Casimir bounds for a Heisenberg magnet in a field on an open chain of four sites

Site i has spin sᵢ and spin vector Sᵢ (ħ = 1). Enclose the lowest eigenvalue E₀ of
  (a) H = S₁·S₂ + 3S₂·S₃ + 3S₃·S₄ − (7/2)Σᵢ Sᵢᶻ, with all spins 1/2
  (b) H = S₁·S₂ + S₂·S₃ + S₃·S₄ − (1/2)Σᵢ Sᵢᶻ, with all spins 1
  (c) H = S₁·S₂ + S₂·S₃ + S₃·S₄ − (1/2)Σᵢ Sᵢᶻ, with all spins 1/2

Bounds are rounded outwards (lower ones down, upper ones up). Percentages come from the rounded numbers as printed.

(a) Giving each term its own lowest eigenvalue, E₀ ≥ −49/4. Larger blocks can do better, and the addition of angular momenta solves some of them.

If the spins of two groups of sites add up to p ≥ q, the scalar product of their spin vectors is at least −q(p + 1). Two groups of sites whose spins add up to p and q have, at total spin S, a scalar product of at least [S(S+1) − p(p+1) − q(q+1)]/2. When a block's field μ equals one of its allowed values of S, S(S+1)/2 − μS is least there. Allowing single bonds to take shares of the field, write H as the sum of the left sides in
  (5/2)(−S₁ᶻ) ≥ −5/4
  (5/2)(−S₄ᶻ) ≥ −5/4
  S₁·S₂ − (S₁ + S₂)ᶻ ≥ (2 − 2·(3/4))/2 − 1 = −3/4
  (1/2)S₂·S₃ ≥ −(1/2)·(1/2)·(3/2) = −3/8
  (5/2)[S₂·S₃ − (S₂ + S₃)ᶻ] ≥ (5/2)[(2 − 2·(3/4))/2 − 1] = −15/8
  2S₃·S₄ ≥ −2·(1/2)·(3/2) = −3/2
  S₃·S₄ − (S₃ + S₄)ᶻ ≥ −3/4
The shared terms add up: −5/2 − 1 = −7/2 for S₁ᶻ, S₄ᶻ, S₃ᶻ; −1 − 5/2 = −7/2 for S₂ᶻ; 1/2 + 5/2 = 3 for S₂·S₃; 2 + 1 = 3 for S₃·S₄. So E₀ ≥ −31/4 = −7.75.

Allowing stars (a site with some of its neighbours), write H as the sum of the left sides in
  (9/4)(−S₁ᶻ) ≥ −9/8
  (3/4)(−S₄ᶻ) ≥ −3/8
  (1/2)[S₁·S₂ − (S₁ + S₂)ᶻ] ≥ (1/2)[(2 − 2·(3/4))/2 − 1] = −3/8
  (1/2)[S₃·S₄ − (S₃ + S₄)ᶻ] ≥ −3/8
  (1/2)[S₂·(S₁ + S₃) − (3/2)(S₁ + S₂ + S₃)ᶻ] ≥ (1/2)[(15/4 − 3/4 − 2)/2 − 9/4] = −7/8
  S₃·(S₂ + S₄) ≥ −(1/2)·2 = −1
  (3/2)[S₃·(S₂ + S₄) − (3/2)(S₂ + S₃ + S₄)ᶻ] ≥ (3/2)[(15/4 − 3/4 − 2)/2 − 9/4] = −21/8
Here −9/4 − 1/2 − (1/2)·(3/2) = −7/2 for S₁ᶻ; −3/4 − 1/2 − (3/2)·(3/2) = −7/2 for S₄ᶻ; 1/2 + 1/2 = 1 for S₁·S₂; −1/2 − (1/2)·(3/2) − (3/2)·(3/2) = −7/2 for S₂ᶻ, S₃ᶻ; 1/2 + 1 + 3/2 = 3 for S₃·S₄, S₂·S₃. So E₀ ≥ −27/4 = −6.75.

For an upper bound, take the state with
  S₂ + S₄ (spin 1) and S₃ coupled to spin 1/2 up, with scalar product −1 and ⟨S₂ᶻ⟩ = ⟨S₄ᶻ⟩ = 1/3, ⟨S₃ᶻ⟩ = −1/6
  S₁ᶻ = 1/2
In a group of sites at its largest spin p, Sᵢ acts as sᵢ/p times the group's spin, and an inner bond gives sᵢsⱼ. The moments follow from a rule: if spins p and q are coupled to total spin S with Sᶻ = S, the first has the mean z component [S(S+1) + p(p+1) − q(q+1)]/(2S + 2). A bond between separate factors of the state gives ⟨Sᵢᶻ⟩⟨Sⱼᶻ⟩. This gives ⟨H⟩ = (1/2)·(1/3) + 3·(−1/2) + 3·(−1/2) − 7/2 = −19/3 ≤ −6.3333.

Hence −6.75 ≤ E₀ ≤ −6.3333, a gap of 6.6% of the trial energy's depth below the spectrum's mean (at 0). Numerically (uncertified) E₀ ≈ −6.3575, so the lower bound has 94% of the slack.

(b) Term by term, E₀ ≥ −8.

Allowing single bonds to take shares of the field, write H as the sum of the left sides in
  (1/2)S₁·S₂ ≥ −(1/2)·1·2 = −1
  (1/2)[S₁·S₂ − (S₁ + S₂)ᶻ] ≥ (1/2)[(2 − 2·2)/2 − 1] = −1
  S₂·S₃ ≥ −1·2 = −2
  (1/2)S₃·S₄ ≥ −1
  (1/2)[S₃·S₄ − (S₃ + S₄)ᶻ] ≥ −1
Here 1/2 + 1/2 = 1 for S₁·S₂, S₃·S₄. So E₀ ≥ −6.

Allowing stars, write H as the sum of the left sides in
  (1/2)[S₁·S₂ − (S₁ + S₂)ᶻ] ≥ −1
  (1/2)[S₃·S₄ − (S₃ + S₄)ᶻ] ≥ −1
  (1/2)S₂·(S₁ + S₃) ≥ −(1/2)·1·3 = −3/2
  (1/2)S₃·(S₂ + S₄) ≥ −3/2
Here 1/2 + 1/2 = 1 for S₁·S₂, S₃·S₄, S₂·S₃. So E₀ ≥ −5.

For an upper bound, take the state with
  S₂ + S₄ (spin 2) and S₁ + S₃ (spin 2) coupled to spin 0, with scalar product −6
This gives ⟨H⟩ = −3/2 − 3/2 − 3/2 = −9/2 = −4.5.

Hence −5 ≤ E₀ ≤ −4.5, a gap of 11% of the trial energy's depth below the spectrum's mean (at 0). Numerically E₀ ≈ −4.6458, so the lower bound has 71% of the slack.

(c) Term by term, E₀ ≥ −13/4.

Allowing single bonds to take shares of the field, write H as the sum of the left sides in
  (1/2)S₁·S₂ ≥ −(1/2)·(1/2)·(3/2) = −3/8
  (1/2)[S₁·S₂ − (S₁ + S₂)ᶻ] ≥ (1/2)[(2 − 2·(3/4))/2 − 1] = −3/8
  S₂·S₃ ≥ −(1/2)·(3/2) = −3/4
  (1/2)S₃·S₄ ≥ −3/8
  (1/2)[S₃·S₄ − (S₃ + S₄)ᶻ] ≥ −3/8
Here 1/2 + 1/2 = 1 for S₁·S₂, S₃·S₄. So E₀ ≥ −9/4 = −2.25.

Allowing stars, write H as the sum of the left sides in
  (1/2)[S₁·S₂ − (S₁ + S₂)ᶻ] ≥ −3/8
  (1/2)[S₃·S₄ − (S₃ + S₄)ᶻ] ≥ −3/8
  (1/2)S₂·(S₁ + S₃) ≥ −(1/2)·(1/2)·2 = −1/2
  (1/2)S₃·(S₂ + S₄) ≥ −1/2
Here 1/2 + 1/2 = 1 for S₁·S₂, S₃·S₄, S₂·S₃. So E₀ ≥ −7/4 = −1.75.

For an upper bound, take the state with
  the singlets S₁·S₂ = S₃·S₄ = −3/4
This gives ⟨H⟩ = −3/4 − 3/4 = −3/2 = −1.5.

Hence −1.75 ≤ E₀ ≤ −1.5, a gap of 17% of the trial energy's depth below the spectrum's mean (at 0). Numerically E₀ ≈ −1.6160, so the lower bound has 54% of the slack.